Bazley's bounds for two particles in a two-dimensional trap, with Rydberg-dressed repulsion

Two particles in ℝ² have H = ½(p₁² + p₂² + r₁² + r₂²) + V in oscillator units, with V = 1000/(1 + r⁶) at distance r. E is the second level with relative angular momentum 3 (as for polarized fermions) and an unexcited centre of mass.

Bounds are rounded outwards (lower ones down, upper ones up). Gaps and other percentages come from the printed numbers.

Write the state as f(r) times the free r³ exp(−r²/4). On f, H = 5 + K + V, and means ⟨…⟩ have the weight r⁷ exp(−r²/2). Here Krᵏ = k rᵏ − k(k + 6) rᵏ⁻², so Kr² = −16 + 2r². ⟨Krᵏ⟩ = 0 gives ⟨r²⟩ = 8, ⟨r⁴⟩ = 80, ⟨r⁶⟩ = 960, ⟨r⁸⟩ = 13440 and ⟨r¹⁰⟩ = 215040.

K has eigenfunctions f₀ = 1 and f₁ = 1 − (1/8)r², at 0 and 2, and ⟨f₁²⟩ = ⟨1 − (1/4)r² + (1/64)r⁴⟩ = 1 − 2 + 5/4 = 1/4. If P projects on the first n, Schwarz's inequality gives Bazley's V ≥ P(PV⁻¹P)⁻¹P. K plus this smaller operator is an n × n matrix with all other levels untouched, so its levels are lower bounds. V⁻¹ = (1 + r⁶)/1000 needs
⟨f₀|1 + r⁶|f₀⟩ = ⟨1 + r⁶⟩ = 1 + 960 = 961
⟨f₀|1 + r⁶|f₁⟩ = ⟨1 − (1/8)r² + r⁶ − (1/8)r⁸⟩ = 1 − 1 + 960 − 1680 = −720
⟨f₁|1 + r⁶|f₁⟩ = ⟨1 − (1/4)r² + (1/64)r⁴ + r⁶ − (1/4)r⁸ + (1/64)r¹⁰⟩ = 3841/4.
Normalized, V⁻¹ ≈ [[0.9610, −1.440], [−1.440, 3.841]], which is inverted before rounding.
For n = 2, inverting and adding K gives [[2.375, 0.890], [0.890, 2.594]], with second eigenvalue 2.4845 + √(0.1095² + 0.890²) ≈ 3.381 < 4, so E − 5 ≥ 3.381.

Rayleigh–Ritz in the same functions gives upper bounds. Here are the bounds on E − 5, with gaps relative to V's shift of this level, about 2.08.
n | lower | upper | gap
2 | 3.381 | 34.890 | 1515%
3 | 3.907 | 4.985 | 52%
4 | 3.926 | 4.193 | 13%
8 | 4.067 | 4.082 | 0.72%
16 | 4.07566 | 4.07649 | 0.040%
32 | 4.076390 | 4.076407 | 0.00082%
The last step divides the gap by 0.040/0.00082 ≈ 49, and 88% of the rest is the lower bound's, measured from the middle of the final enclosure. Inner projections and Rayleigh–Ritz on 24 powers of r, odd ones included (0.30 s), give 4.07640469 ≤ E − 5 ≤ 4.07640508. Altogether 9.07640469 ≤ E ≤ 9.07640508.